What an optimal P, Q and G certificate looks like

Example 1: thioketene with its C1–H5 bond stretched to 1.85 Å, in 6-31+G

Thioketene (C₂H₂S, SMILES C=C=S, with its heavy atoms numbered from the left), with its C1–H5 bond stretched from 1.08 to 1.85 Å. Its nuclei are fixed at these points, in Å:
C1 −0.038 1.727 0
C2 −0.026 0.434 0
S −0.012 −1.122 0
H4 −0.959 2.282 0
H5 1.529 2.711 0
We keep 16 electrons in 40 localized RHF/6-31+G orbitals, and freeze 14 core electrons. Filled in Hartree–Fock: 1 = σ(C1–C2), 2 = πz(C1–C2), 3 = σ(C1–H4), 4 = σ(C1–H5), 5 = σ(C2–S), 6 = π(C2–S), 7 = s(S), 8 = pz(S). Empty: 9 = σ*(C1–C2), 10 = πz*(C1–C2), 11 = σ*(C1–H4), 12 = σ*(C1–H5), 13 = σ*(C2–S), 14 = π*(C2–S). Outer (empty, and beyond the valence shells): 15–22 = s, s′, px, py, pz, px′, py′, pz′ on C1; 23–30 = s, s′, px, py, pz, px′, py′, pz′ on C2; 31–38 = s, s′, px, py, pz, px′, py′, pz′ on S; 39 = s on H4; 40 = s on H5.

H is the Hamiltonian in these orbitals, defined by its integrals rounded to doubles, and E₀ is its lowest singlet energy, in this finite basis and not the continuum. Energies are in millihartree, measured from the Hartree–Fock energy, rounded to −474.15796 hartree. Hartree–Fock means the solution that our iterations reach, which need not be the lowest. Bounds are proved, rounding errors included, and other numbers are only computed. The bounds are rounded outwards, and the windows between them come from the printed numbers. A solve can stop short of its optimum, usually by under 0.1 millihartree, so two solves of the same program can differ slightly.

A lower bound L comes from a semidefinite program that writes H − L as a sum of squares, plus terms that vanish at this electron number and spin. The P, Q and G conditions supply the squares O†O in which O is a sum of terms a_p a_q (P), of terms a†_p a†_q (Q), or of terms a†_p a_q and a constant (G).

An upper bound comes from a trial state, for which we try two or more choices of orbitals and starting point, suggested by a rough solve of a larger program that also has squares of cubic operators, and keep the most promising. Apart from the bound, we compute the state's second-order perturbation correction, from a random sample of its terms if there are too many to sum.

A selected-CI trial state of about 1 million determinants in localized orbitals gives E₀ ≤ −295.5, and second-order perturbation theory would lower its energy by 5.3. P, Q and G give E₀ ≥ −400.3, so the window between the bounds is 104.8 wide.

Each condition splits into blocks by the spin of O. Singlet P has the terms b(p,q) = (a_p↑ a_q↓ + a_q↑ a_p↓)/√2 and b(p,p) = a_p↑ a_p↓, and singlet Q has their adjoints. Singlet G has e(p,q) = (a†_p↑ a_q↑ + a†_p↓ a_q↓)/√2. For a triplet block we show one spin component, which carries the weight of all three. Every term of G has its Hartree–Fock mean subtracted. A block's weight is the sum of its squared coefficients, its rank counts its orthogonal squares that weigh over 1 millihartree, and its slack is the mean of its squares in the trial state. The slacks add up to the window, apart from rounding. A spin multiplet of squares counts once in the rank, and in full in the weight.
block | rank | weight | slack
singlet P | 518 | 32000 | 10.64
triplet P | 425 | 57000 | 8.91
singlet Q | 26 | 1800 | 8.11
triplet Q | 6 | 440 | 2.38
singlet G | 275 | 33000 | 56.39
triplet G | 160 | 17000 | 18.29

Let Z be a block's Gram matrix, so that its squares sum to Σ Z_AB A†B over its terms A and B. A term's weight is Z_AA. Completing the square on A splits off Z_AA O†O, with O = Σ_B (Z_AB/Z_AA) B. The bound is tight only if O nearly annihilates the ground state. If Hartree–Fock dominates that state, O is built mostly of terms that annihilate Hartree–Fock, and uses the other terms X to cancel what correlation leaves. If X is nearly orthogonal to the rest of those, its best coefficient is about −Σ_B c_B ⟨X†B⟩/⟨X†X⟩, where the c_B are the coefficients of the terms that annihilate Hartree–Fock. Below, means are in the trial state, in thousandths.

Singlet P. Here are some of its heaviest terms.
term | orbitals | weight
b(40,40) | outer s(H5) | 590
b(40,12) | outer s(H5) and σ*(C1–H5) | 430
b(39,39) | outer s(H4) | 340
b(39,3) | outer s(H4) and σ(C1–H4) | 320
b(40,4) | outer s(H5) and σ(C1–H5) | 280
b(39,11) | outer s(H4) and σ*(C1–H4) | 250
b(11,11) | σ*(C1–H4) | 150
b(18,18) | outer py(C1) | 150

Complete the square on b(40,40). The largest term of O that doesn't annihilate Hartree–Fock is X = b(4,4), for σ(C1–H5), with ⟨X†X⟩ = 907. The largest that do are these.
term B | orbitals | coefficient | ⟨B†B⟩ | ⟨X†B⟩
b(40,40) | outer s(H5) | 1.00 | 0.14 | −10
b(40,12) | outer s(H5) and σ*(C1–H5) | 0.59 | 0.12 | 8
b(40,4) | outer s(H5) and σ(C1–H5) | −0.37 | 0.58 | −14
b(12,12) | σ*(C1–H5) | 0.22 | 61.0 | −218
b(12,4) | σ*(C1–H5) and σ(C1–H5) | −0.18 | 15.1 | −13
b(40,14) | outer s(H5) and π*(C2–S) | 0.11 | 0.098 | −3
b(40,6) | outer s(H5) and π(C2–S) | 0.09 | 0.56 | 0
b(40,28) | outer s(H5) and outer px′(C2) | 0.09 | under 0.001 | −1
These suggest −(−1.00·10 + 0.59·8 + 0.37·14 − 0.22·218 + 0.18·13 − 0.11·3 − 0.09·1)/907 = 0.051 for the coefficient of X, and the certificate has 0.060.
With only the terms that annihilate Hartree–Fock, ⟨O†O⟩ would be 3.0. With all its terms it is 0.07.

Complete the square on b(39,3). The largest term of O that doesn't annihilate Hartree–Fock is X = b(3,3), for σ(C1–H4), with ⟨X†X⟩ = 978. The largest that do are these.
term B | orbitals | coefficient | ⟨B†B⟩ | ⟨X†B⟩
b(39,3) | outer s(H4) and σ(C1–H4) | 1.00 | 0.70 | 6
b(11,3) | σ*(C1–H4) and σ(C1–H4) | 0.57 | 5.6 | −13
b(39,11) | outer s(H4) and σ*(C1–H4) | −0.56 | 0.060 | −6
b(39,39) | outer s(H4) | −0.42 | 0.53 | −22
b(11,11) | σ*(C1–H4) | −0.37 | 6.4 | −76
b(20,3) | outer px′(C1) and σ(C1–H4) | 0.26 | 0.28 | −4
b(16,3) | outer s′(C1) and σ(C1–H4) | −0.20 | 0.38 | 5
These suggest −(1.00·6 − 0.57·13 + 0.56·6 + 0.42·22 + 0.37·76 − 0.26·4 − 0.20·5)/978 = −0.038 for the coefficient of X, and the certificate has −0.049.
With only the terms that annihilate Hartree–Fock, ⟨O†O⟩ would be 2.2. With all its terms it is 0.55.

Triplet P. Here are some of its heaviest terms.
term | orbitals | weight
a39↑ a3↑ | outer s(H4) and σ(C1–H4) | 1000
a40↑ a4↑ | outer s(H5) and σ(C1–H5) | 910
a9↑ a1↑ | σ*(C1–C2) and σ(C1–C2) | 590
a40↑ a12↑ | outer s(H5) and σ*(C1–H5) | 530
a11↑ a3↑ | σ*(C1–H4) and σ(C1–H4) | 490
a19↑ a2↑ | outer pz(C1) and πz(C1–C2) | 380
a38↑ a8↑ | outer pz′(S) and pz(S) | 360
a16↑ a3↑ | outer s′(C1) and σ(C1–H4) | 360

Complete the square on a39↑ a3↑. Its largest terms are these.
term B | orbitals | coefficient | ⟨B†B⟩
a39↑ a3↑ | outer s(H4) and σ(C1–H4) | 1.00 | 0.083
a11↑ a3↑ | σ*(C1–H4) and σ(C1–H4) | 0.40 | 2.2
a39↑ a4↑ | outer s(H4) and σ(C1–H5) | −0.16 | 0.97
a39↑ a6↑ | outer s(H4) and π(C2–S) | 0.13 | 1.0
a39↑ a11↑ | outer s(H4) and σ*(C1–H4) | −0.09 | 0.0089
With only the terms that annihilate Hartree–Fock, ⟨O†O⟩ would be 0.15. With all its terms it is 0.16.

Complete the square on a40↑ a4↑. Its largest terms are these.
term B | orbitals | coefficient | ⟨B†B⟩
a40↑ a4↑ | outer s(H5) and σ(C1–H5) | 1.00 | 0.12
a40↑ a12↑ | outer s(H5) and σ*(C1–H5) | −0.49 | 0.010
a40↑ a6↑ | outer s(H5) and π(C2–S) | −0.23 | 0.50
a40↑ a14↑ | outer s(H5) and π*(C2–S) | −0.20 | 0.032
a12↑ a4↑ | σ*(C1–H5) and σ(C1–H5) | 0.15 | 12.7
a40↑ a20↑ | outer s(H5) and outer px′(C1) | −0.10 | under 0.001
With only the terms that annihilate Hartree–Fock, ⟨O†O⟩ would be 0.02. With all its terms it is 0.02.

Singlet Q. Here are some of its heaviest terms.
term | orbitals | weight
b(7,7)† | s(S) | 310
b(3,3)† | σ(C1–H4) | 210
b(1,1)† | σ(C1–C2) | 180
b(5,5)† | σ(C2–S) | 160
b(8,7)† | pz(S) and s(S) | 89
b(8,8)† | pz(S) | 81
b(6,5)† | π(C2–S) and σ(C2–S) | 63
b(7,6)† | s(S) and π(C2–S) | 57

Complete the square on b(7,7)†. The largest term of O that doesn't annihilate Hartree–Fock is X = b(14,14)†, for π*(C2–S), with ⟨X†X⟩ = 932. The largest that do are these.
term B | orbitals | coefficient | ⟨B†B⟩ | ⟨X†B⟩
b(7,7)† | s(S) | 1.00 | 3.8 | −24
b(8,8)† | pz(S) | 0.23 | 4.5 | −6
b(6,6)† | π(C2–S) | 0.20 | 27.0 | −132
b(14,6)† | π*(C2–S) and π(C2–S) | −0.16 | 33.5 | −47
b(31,7)† | outer s(S) and s(S) | −0.13 | 9.2 | 0
These suggest −(−1.00·24 − 0.23·6 − 0.20·132 + 0.16·47)/932 = 0.047 for the coefficient of X, and the certificate has 0.075.
With only the terms that annihilate Hartree–Fock, ⟨O†O⟩ would be 8.0. With all its terms it is 4.3.

Triplet Q. Here are some of its heaviest terms.
term | orbitals | weight
a†13↑ a†5↑ | σ*(C2–S) and σ(C2–S) | 91
a†14↑ a†6↑ | π*(C2–S) and π(C2–S) | 70
a†14↑ a†5↑ | π*(C2–S) and σ(C2–S) | 50
a†12↑ a†4↑ | σ*(C1–H5) and σ(C1–H5) | 42
a†14↑ a†1↑ | π*(C2–S) and σ(C1–C2) | 26
a†9↑ a†1↑ | σ*(C1–C2) and σ(C1–C2) | 17
a†8↑ a†6↑ | pz(S) and π(C2–S) | 16
a†10↑ a†5↑ | πz*(C1–C2) and σ(C2–S) | 14

Complete the square on a†13↑ a†5↑. The largest term of O that doesn't annihilate Hartree–Fock is X = a†14↑ a†12↑, for π*(C2–S) and σ*(C1–H5), with ⟨X†X⟩ = 883. The largest that do are these.
term B | orbitals | coefficient | ⟨B†B⟩ | ⟨X†B⟩
a†13↑ a†5↑ | σ*(C2–S) and σ(C2–S) | 1.00 | 4.4 | 0
a†14↑ a†6↑ | π*(C2–S) and π(C2–S) | 0.67 | 16.3 | −21
a†10↑ a†8↑ | πz*(C1–C2) and pz(S) | −0.34 | 6.5 | 0
a†10↑ a†2↑ | πz*(C1–C2) and πz(C1–C2) | −0.32 | 10.2 | 0
a†13↑ a†7↑ | σ*(C2–S) and s(S) | 0.24 | 6.0 | 0
a†9↑ a†5↑ | σ*(C1–C2) and σ(C2–S) | −0.20 | 13.4 | 0
These suggest −(−0.67·21)/883 = 0.016 for the coefficient of X, and the certificate has 0.017.
With only the terms that annihilate Hartree–Fock, ⟨O†O⟩ would be 8.1. With all its terms it is 8.0.

Singlet G. Here are some of its heaviest terms.
term | orbitals | weight
e(1,9) | σ*(C1–C2) → σ(C1–C2) | 700
e(5,13) | σ*(C2–S) → σ(C2–S) | 540
e(3,39) | outer s(H4) → σ(C1–H4) | 500
e(3,11) | σ*(C1–H4) → σ(C1–H4) | 470
e(3,3) | σ(C1–H4) | 350
e(5,5) | σ(C2–S) | 320
e(4,40) | outer s(H5) → σ(C1–H5) | 320
e(7,31) | outer s(S) → s(S) | 310

Complete the square on e(1,9). The largest term of O that doesn't annihilate Hartree–Fock is X = e(10,2), for πz(C1–C2) → πz*(C1–C2), with ⟨X†X⟩ = 950. The largest that do are these.
term B | orbitals | coefficient | ⟨B†B⟩ | ⟨X†B⟩
e(1,9) | σ*(C1–C2) → σ(C1–C2) | 1.00 | 10.7 | −66
e(2,10) | πz*(C1–C2) → πz(C1–C2) | 0.34 | 37.0 | −138
e(1,24) | outer s′(C2) → σ(C1–C2) | −0.24 | 0.22 | 1
e(1,18) | outer py(C1) → σ(C1–C2) | 0.22 | 0.99 | −1
e(5,5) | σ(C2–S) | −0.21 | 18.2 | 0
e(3,3) | σ(C1–H4) | 0.20 | 23.9 | 0
e(11,11) | σ*(C1–H4) | 0.19 | 17.6 | 0
e(13,13) | σ*(C2–S) | −0.19 | 20.2 | 0
These suggest −(−1.00·66 − 0.34·138 − 0.24·1 − 0.22·1)/950 = 0.119 for the coefficient of X, and the certificate has 0.178.
With only the terms that annihilate Hartree–Fock, ⟨O†O⟩ would be 52.2. With all its terms it is 4.0.

Complete the square on e(5,13). The largest term of O that doesn't annihilate Hartree–Fock is X = e(14,6), for π(C2–S) → π*(C2–S), with ⟨X†X⟩ = 947. The largest that do are these.
term B | orbitals | coefficient | ⟨B†B⟩ | ⟨X†B⟩
e(5,13) | σ*(C2–S) → σ(C2–S) | 1.00 | 15.5 | −76
e(6,14) | π*(C2–S) → π(C2–S) | 0.35 | 42.9 | −132
e(7,7) | s(S) | −0.34 | 12.7 | 0
e(5,24) | outer s′(C2) → σ(C2–S) | 0.30 | 0.22 | 0
e(13,26) | outer py(C2) → σ*(C2–S) | 0.28 | 0.77 | 0
e(14,25) | outer px(C2) → π*(C2–S) | −0.24 | 2.1 | −10
e(9,9) | σ*(C1–C2) | 0.24 | 12.9 | 0
e(1,1) | σ(C1–C2) | 0.23 | 16.4 | −1
These suggest −(−1.00·76 − 0.35·132 + 0.24·10 − 0.23·1)/947 = 0.127 for the coefficient of X, and the certificate has 0.195.
With only the terms that annihilate Hartree–Fock, ⟨O†O⟩ would be 71.3. With all its terms it is 5.2.

Triplet G. Here are some of its heaviest terms.
term | orbitals | weight
a†3↓ a39↑ | outer s(H4) → σ(C1–H4) | 810
a†4↓ a40↑ | outer s(H5) → σ(C1–H5) | 500
a†3↓ a11↑ | σ*(C1–H4) → σ(C1–H4) | 370
a†12↓ a40↑ | outer s(H5) → σ*(C1–H5) | 300
a†1↓ a9↑ | σ*(C1–C2) → σ(C1–C2) | 280
a†7↓ a7↑ | s(S) | 230
a†5↓ a13↑ | σ*(C2–S) → σ(C2–S) | 210
a†3↓ a3↑ | σ(C1–H4) | 190

Complete the square on a†3↓ a39↑. The largest term of O that doesn't annihilate Hartree–Fock is X = a†11↓ a3↑, for σ(C1–H4) → σ*(C1–H4), with ⟨X†X⟩ = 981. The largest that do are these.
term B | orbitals | coefficient | ⟨B†B⟩ | ⟨X†B⟩
a†3↓ a39↑ | outer s(H4) → σ(C1–H4) | 1.00 | 0.74 | 5
a†3↓ a11↑ | σ*(C1–H4) → σ(C1–H4) | 0.40 | 7.3 | 76
a†3↓ a20↑ | outer px′(C1) → σ(C1–H4) | 0.19 | 0.037 | −4
a†39↓ a39↑ | outer s(H4) | −0.17 | 0.60 | 0
a†3↓ a16↑ | outer s′(C1) → σ(C1–H4) | −0.13 | 0.099 | 6
a†3↓ a28↑ | outer px′(C2) → σ(C1–H4) | −0.10 | 0.010 | −1
a†6↓ a39↑ | outer s(H4) → π(C2–S) | 0.09 | 0.069 | 1
a†4↓ a39↑ | outer s(H4) → σ(C1–H5) | −0.09 | 0.17 | −2
These suggest −(1.00·5 + 0.40·76 − 0.19·4 − 0.13·6 + 0.10·1 + 0.09·1 + 0.09·2)/981 = −0.035 for the coefficient of X, and the certificate has −0.041.
With only the terms that annihilate Hartree–Fock, ⟨O†O⟩ would be 2.2. With all its terms it is 0.24.

Complete the square on a†3↓ a3↑. The largest term of O that doesn't annihilate Hartree–Fock is X = a†10↓ a2↑, for πz(C1–C2) → πz*(C1–C2), with ⟨X†X⟩ = 939. The largest that do are these.
term B | orbitals | coefficient | ⟨B†B⟩
a†3↓ a3↑ | σ(C1–H4) | 1.00 | 6.7
a†1↓ a3↑ | σ(C1–H4) → σ(C1–C2) | 0.31 | 12.0
a†11↓ a15↑ | outer s(C1) → σ*(C1–H4) | −0.29 | 1.3
a†11↓ a18↑ | outer py(C1) → σ*(C1–H4) | −0.29 | 1.6
a†11↓ a16↑ | outer s′(C1) → σ*(C1–H4) | 0.25 | 0.37
a†11↓ a39↑ | outer s(H4) → σ*(C1–H4) | −0.23 | 1.1
a†5↓ a5↑ | σ(C2–S) | −0.23 | 10.2
a†16↓ a16↑ | outer s′(C1) | 0.22 | 0.39
None of these overlaps much with X, whose coefficient is −0.019.
With only the terms that annihilate Hartree–Fock, ⟨O†O⟩ would be 6.0. With all its terms it is 5.7.

Example 2: the cation C₂H₅S⁺ (SMILES [CH2+]CS) with its C1–C2 bond stretched to 2.30 Å, in 6-31G

The definitions and methods carry over from above, with every symbol now referring to this example.

The cation C₂H₅S⁺ (SMILES [CH2+]CS, with its heavy atoms numbered from the left), with its C1–C2 bond stretched from 1.41 to 2.30 Å. Its nuclei are fixed at these points, in Å:
C1 −0.713 2.249 0
C2 0.641 0.39 0
S −0.08 −1.267 0
H4 −1.793 2.186 0
H5 −0.273 3.237 0
H6 1.348 0.464 0.847
H7 1.348 0.464 −0.847
H8 1.092 −1.917 0
We keep 18 electrons in 34 localized RHF/6-31G orbitals, and freeze 14 core electrons. Filled in Hartree–Fock: 1 = σ(C1–C2), 2 = σ(C1–H4), 3 = σ(C1–H5), 4 = σ(C2–S), 5 = σ(C2–H6), 6 = σ(C2–H7), 7 = sp(S), 8 = pz(S), 9 = σ(S–H8). Empty: 10 = pz(C1), 11 = σ*(C1–C2), 12 = σ*(C1–H4), 13 = σ*(C1–H5), 14 = σ*(C2–S), 15 = σ*(C2–H6), 16 = σ*(C2–H7), 17 = σ*(S–H8). Outer (empty, and beyond the valence shells): 18–21 = s, px, py, pz on C1; 22–25 = s, px, py, pz on C2; 26–29 = s, px, py, pz on S; 30 = s on H4; 31 = s on H5; 32 = s on H6; 33 = s on H7; 34 = s on H8.

Energies are in millihartree, measured from the Hartree–Fock energy, rounded to −475.59061 hartree.

A selected-CI trial state of about 1.9 million determinants in localized orbitals gives E₀ ≤ −264.6, and second-order perturbation theory would lower its energy by 3.2. P, Q and G give E₀ ≥ −388.8, so the window between the bounds is 124.2 wide.

block | rank | weight | slack
singlet P | 308 | 19000 | 11.69
triplet P | 231 | 32000 | 9.10
singlet Q | 27 | 2100 | 10.78
triplet Q | 4 | 330 | 2.08
singlet G | 217 | 31000 | 70.07
triplet G | 131 | 17000 | 20.33

Singlet P. Here are some of its heaviest terms.
term | orbitals | weight
b(34,34) | outer s(H8) | 390
b(33,33) | outer s(H7) | 290
b(34,17) | outer s(H8) and σ*(S–H8) | 280
b(31,31) | outer s(H5) | 260
b(31,3) | outer s(H5) and σ(C1–H5) | 260
b(30,30) | outer s(H4) | 250
b(30,2) | outer s(H4) and σ(C1–H4) | 250
b(33,16) | outer s(H7) and σ*(C2–H7) | 250

Complete the square on b(34,34). The largest term of O that doesn't annihilate Hartree–Fock is X = b(9,9), for σ(S–H8), with ⟨X†X⟩ = 979. The largest that do are these.
term B | orbitals | coefficient | ⟨B†B⟩ | ⟨X†B⟩
b(34,34) | outer s(H8) | 1.00 | 0.46 | −20
b(34,17) | outer s(H8) and σ*(S–H8) | 0.47 | 0.30 | −15
b(34,9) | outer s(H8) and σ(S–H8) | −0.40 | 0.39 | −4
b(17,17) | σ*(S–H8) | 0.29 | 11.7 | −93
b(17,9) | σ*(S–H8) and σ(S–H8) | −0.23 | 6.1 | −2
b(34,11) | outer s(H8) and σ*(C1–C2) | 0.07 | 0.12 | −7
b(34,27) | outer s(H8) and outer px(S) | 0.06 | 0.093 | −9
b(26,9) | outer s(S) and σ(S–H8) | −0.05 | 3.0 | −5
These suggest −(−1.00·20 − 0.47·15 + 0.40·4 − 0.29·93 + 0.23·2 − 0.07·7 − 0.06·9 + 0.05·5)/979 = 0.054 for the coefficient of X, and the certificate has 0.066.
With only the terms that annihilate Hartree–Fock, ⟨O†O⟩ would be 3.4. With all its terms it is 0.20.

Complete the square on b(33,16). The largest term of O that doesn't annihilate Hartree–Fock is X = b(6,6), for σ(C2–H7), with ⟨X†X⟩ = 975. The largest that do are these.
term B | orbitals | coefficient | ⟨B†B⟩ | ⟨X†B⟩
b(33,16) | outer s(H7) and σ*(C2–H7) | 1.00 | 0.15 | −11
b(33,6) | outer s(H7) and σ(C2–H7) | −0.66 | 0.76 | 7
b(16,16) | σ*(C2–H7) | 0.52 | 7.9 | −84
b(33,33) | outer s(H7) | 0.44 | 0.55 | −22
b(16,6) | σ*(C2–H7) and σ(C2–H7) | −0.35 | 5.8 | −14
b(33,22) | outer s(H7) and outer s(C2) | 0.25 | 0.036 | −6
These suggest −(−1.00·11 − 0.66·7 − 0.52·84 − 0.44·22 + 0.35·14 − 0.25·6)/975 = 0.067 for the coefficient of X, and the certificate has 0.086.
With only the terms that annihilate Hartree–Fock, ⟨O†O⟩ would be 5.2. With all its terms it is 0.55.

Triplet P. Here are some of its heaviest terms.
term | orbitals | weight
a30↑ a2↑ | outer s(H4) and σ(C1–H4) | 1200
a34↑ a9↑ | outer s(H8) and σ(S–H8) | 940
a21↑ a10↑ | outer pz(C1) and pz(C1) | 660
a15↑ a5↑ | σ*(C2–H6) and σ(C2–H6) | 590
a12↑ a2↑ | σ*(C1–H4) and σ(C1–H4) | 580
a13↑ a3↑ | σ*(C1–H5) and σ(C1–H5) | 570
a29↑ a8↑ | outer pz(S) and pz(S) | 560
a26↑ a8↑ | outer s(S) and pz(S) | 480

Complete the square on a30↑ a2↑. Its largest terms are these.
term B | orbitals | coefficient | ⟨B†B⟩
a30↑ a2↑ | outer s(H4) and σ(C1–H4) | 1.00 | 0.045
a12↑ a2↑ | σ*(C1–H4) and σ(C1–H4) | 0.36 | 1.0
a30↑ a12↑ | outer s(H4) and σ*(C1–H4) | −0.15 | 0.0098
a30↑ a3↑ | outer s(H4) and σ(C1–H5) | −0.12 | 0.86
a18↑ a12↑ | outer s(C1) and σ*(C1–H4) | −0.05 | 0.045
a19↑ a12↑ | outer px(C1) and σ*(C1–H4) | 0.05 | 0.045
With only the terms that annihilate Hartree–Fock, ⟨O†O⟩ would be 0.09. With all its terms it is 0.10.

Complete the square on a29↑ a8↑. The largest term of O that doesn't annihilate Hartree–Fock is X = a7↑ a4↑, for sp(S) and σ(C2–S), with ⟨X†X⟩ = 969. The largest that do are these.
term B | orbitals | coefficient | ⟨B†B⟩ | ⟨X†B⟩
a29↑ a8↑ | outer pz(S) and pz(S) | 1.00 | 0.50 | 0
a26↑ a7↑ | outer s(S) and sp(S) | 0.21 | 1.3 | 0
a27↑ a7↑ | outer px(S) and sp(S) | −0.20 | 1.1 | 0
a17↑ a7↑ | σ*(S–H8) and sp(S) | −0.12 | 13.0 | 1
a22↑ a7↑ | outer s(C2) and sp(S) | 0.12 | 1.0 | 3
a28↑ a9↑ | outer py(S) and σ(S–H8) | −0.11 | 1.2 | 0
These suggest −(−0.12·1 + 0.12·3)/969 = 0.000 for the coefficient of X, and the certificate has −0.008.
With only the terms that annihilate Hartree–Fock, ⟨O†O⟩ would be 0.49. With all its terms it is 0.56.

Singlet Q. Here are some of its heaviest terms.
term | orbitals | weight
b(7,7)† | sp(S) | 280
b(6,6)† | σ(C2–H7) | 190
b(2,2)† | σ(C1–H4) | 160
b(3,3)† | σ(C1–H5) | 160
b(8,7)† | pz(S) and sp(S) | 160
b(8,8)† | pz(S) | 140
b(9,9)† | σ(S–H8) | 99
b(4,4)† | σ(C2–S) | 79

Complete the square on b(7,7)†. The largest term of O that doesn't annihilate Hartree–Fock is X = b(14,14)†, for σ*(C2–S), with ⟨X†X⟩ = 968. The largest that do are these.
term B | orbitals | coefficient | ⟨B†B⟩ | ⟨X†B⟩
b(7,7)† | sp(S) | 1.00 | 4.7 | −36
b(8,8)† | pz(S) | 0.25 | 3.7 | −20
b(9,7)† | σ(S–H8) and sp(S) | 0.23 | 2.3 | −5
b(9,9)† | σ(S–H8) | 0.22 | 10.5 | −8
b(17,9)† | σ*(S–H8) and σ(S–H8) | 0.16 | 6.4 | 0
b(14,4)† | σ*(C2–S) and σ(C2–S) | −0.15 | 15.3 | 25
These suggest −(−1.00·36 − 0.25·20 − 0.23·5 − 0.22·8 − 0.15·25)/968 = 0.049 for the coefficient of X, and the certificate has 0.101.
With only the terms that annihilate Hartree–Fock, ⟨O†O⟩ would be 8.8. With all its terms it is 5.4.

Triplet Q. Here are some of its heaviest terms.
term | orbitals | weight
a†10↑ a†3↑ | pz(C1) and σ(C1–H5) | 69
a†10↑ a†2↑ | pz(C1) and σ(C1–H4) | 68
a†14↑ a†4↑ | σ*(C2–S) and σ(C2–S) | 60
a†8↑ a†7↑ | pz(S) and sp(S) | 49
a†10↑ a†1↑ | pz(C1) and σ(C1–C2) | 21
a†17↑ a†9↑ | σ*(S–H8) and σ(S–H8) | 20
a†14↑ a†7↑ | σ*(C2–S) and sp(S) | 13

Complete the square on a†10↑ a†3↑. The largest term of O that doesn't annihilate Hartree–Fock is X = a†12↑ a†10↑, for σ*(C1–H4) and pz(C1), with ⟨X†X⟩ = 973. The largest that do are these.
term B | orbitals | coefficient | ⟨B†B⟩ | ⟨X†B⟩
a†10↑ a†3↑ | pz(C1) and σ(C1–H5) | 1.00 | 13.5 | 2
a†10↑ a†2↑ | pz(C1) and σ(C1–H4) | 0.99 | 13.5 | 1
a†10↑ a†1↑ | pz(C1) and σ(C1–C2) | 0.55 | 52.9 | 0
a†6↑ a†1↑ | σ(C2–H7) and σ(C1–C2) | 0.05 | 1.6 | 0
a†5↑ a†1↑ | σ(C2–H6) and σ(C1–C2) | −0.05 | 1.6 | 0
These suggest −(1.00·2 + 0.99·1)/973 = −0.003 for the coefficient of X, and the certificate has 0.039.
With only the terms that annihilate Hartree–Fock, ⟨O†O⟩ would be 20.3. With all its terms it is 23.6.

Singlet G. Here are some of its heaviest terms.
term | orbitals | weight
e(5,32) | outer s(H6) → σ(C2–H6) | 580
e(2,30) | outer s(H4) → σ(C1–H4) | 570
e(3,31) | outer s(H5) → σ(C1–H5) | 560
e(5,15) | σ*(C2–H6) → σ(C2–H6) | 520
e(9,34) | outer s(H8) → σ(S–H8) | 490
e(2,12) | σ*(C1–H4) → σ(C1–H4) | 490
e(3,13) | σ*(C1–H5) → σ(C1–H5) | 480
e(4,14) | σ*(C2–S) → σ(C2–S) | 450

Complete the square on e(5,32). The largest term of O that doesn't annihilate Hartree–Fock is X = e(15,5), for σ(C2–H6) → σ*(C2–H6), with ⟨X†X⟩ = 983. The largest that do are these.
term B | orbitals | coefficient | ⟨B†B⟩ | ⟨X†B⟩
e(5,32) | outer s(H6) → σ(C2–H6) | 1.00 | 1.4 | −8
e(5,15) | σ*(C2–H6) → σ(C2–H6) | 0.29 | 12.4 | −84
e(5,5) | σ(C2–H6) | −0.22 | 26.8 | 9
e(15,15) | σ*(C2–H6) | −0.20 | 20.1 | −9
e(32,32) | outer s(H6) | −0.13 | 1.7 | 0
These suggest −(−1.00·8 − 0.29·84 − 0.22·9 + 0.20·9)/983 = 0.033 for the coefficient of X, and the certificate has 0.038.
With only the terms that annihilate Hartree–Fock, ⟨O†O⟩ would be 2.7. With all its terms it is 0.57.

Complete the square on e(4,14). The largest term of O that doesn't annihilate Hartree–Fock is X = e(14,4), for σ(C2–S) → σ*(C2–S), with ⟨X†X⟩ = 977. The largest that do are these.
term B | orbitals | coefficient | ⟨B†B⟩ | ⟨X†B⟩
e(4,14) | σ*(C2–S) → σ(C2–S) | 1.00 | 20.1 | −88
e(7,7) | sp(S) | −0.46 | 15.1 | 1
e(8,8) | pz(S) | −0.35 | 17.8 | 2
e(9,9) | σ(S–H8) | −0.34 | 26.1 | 1
e(17,17) | σ*(S–H8) | −0.33 | 27.0 | 0
e(11,11) | σ*(C1–C2) | 0.31 | 89.2 | −7
e(14,22) | outer s(C2) → σ*(C2–S) | −0.31 | 1.2 | −3
These suggest −(−1.00·88 − 0.46·1 − 0.35·2 − 0.34·1 − 0.31·7 + 0.31·3)/977 = 0.093 for the coefficient of X, and the certificate has 0.181.
With only the terms that annihilate Hartree–Fock, ⟨O†O⟩ would be 61.8. With all its terms it is 7.2.

Triplet G. Here are some of its heaviest terms.
term | orbitals | weight
a†3↓ a31↑ | outer s(H5) → σ(C1–H5) | 790
a†2↓ a30↑ | outer s(H4) → σ(C1–H4) | 770
a†9↓ a34↑ | outer s(H8) → σ(S–H8) | 770
a†5↓ a32↑ | outer s(H6) → σ(C2–H6) | 650
a†2↓ a12↑ | σ*(C1–H4) → σ(C1–H4) | 400
a†9↓ a17↑ | σ*(S–H8) → σ(S–H8) | 350
a†5↓ a15↑ | σ*(C2–H6) → σ(C2–H6) | 280
a†4↓ a14↑ | σ*(C2–S) → σ(C2–S) | 200

Complete the square on a†3↓ a31↑. The largest term of O that doesn't annihilate Hartree–Fock is X = a†13↓ a3↑, for σ(C1–H5) → σ*(C1–H5), with ⟨X†X⟩ = 982. The largest that do are these.
term B | orbitals | coefficient | ⟨B†B⟩ | ⟨X†B⟩
a†3↓ a31↑ | outer s(H5) → σ(C1–H5) | 1.00 | 0.69 | 9
a†3↓ a13↑ | σ*(C1–H5) → σ(C1–H5) | 0.38 | 7.2 | 79
a†3↓ a20↑ | outer py(C1) → σ(C1–H5) | 0.12 | 0.47 | −8
a†31↓ a31↑ | outer s(H5) | −0.10 | 0.46 | 0
a†2↓ a31↑ | outer s(H5) → σ(C1–H4) | −0.09 | 0.061 | −1
a†3↓ a3↑ | σ(C1–H5) | 0.08 | 6.2 | −2
a†3↓ a24↑ | outer py(C2) → σ(C1–H5) | −0.07 | 0.058 | 0
These suggest −(1.00·9 + 0.38·79 − 0.12·8 + 0.09·1 − 0.08·2)/982 = −0.039 for the coefficient of X, and the certificate has −0.046.
With only the terms that annihilate Hartree–Fock, ⟨O†O⟩ would be 2.4. With all its terms it is 0.20.

Complete the square on a†2↓ a12↑. The largest term of O that doesn't annihilate Hartree–Fock is X = a†12↓ a2↑, for σ(C1–H4) → σ*(C1–H4), with ⟨X†X⟩ = 982. The largest that do are these.
term B | orbitals | coefficient | ⟨B†B⟩ | ⟨X†B⟩
a†2↓ a12↑ | σ*(C1–H4) → σ(C1–H4) | 1.00 | 7.1 | 79
a†2↓ a30↑ | outer s(H4) → σ(C1–H4) | 0.74 | 0.68 | 9
a†2↓ a2↑ | σ(C1–H4) | 0.23 | 6.3 | −1
a†3↓ a13↑ | σ*(C1–H5) → σ(C1–H5) | 0.18 | 7.2 | 9
a†12↓ a19↑ | outer px(C1) → σ*(C1–H4) | 0.14 | 2.1 | 6
a†12↓ a18↑ | outer s(C1) → σ*(C1–H4) | −0.12 | 1.4 | 0
These suggest −(1.00·79 + 0.74·9 − 0.23·1 + 0.18·9 + 0.14·6)/982 = −0.090 for the coefficient of X, and the certificate has −0.115.
With only the terms that annihilate Hartree–Fock, ⟨O†O⟩ would be 10.9. With all its terms it is 1.4.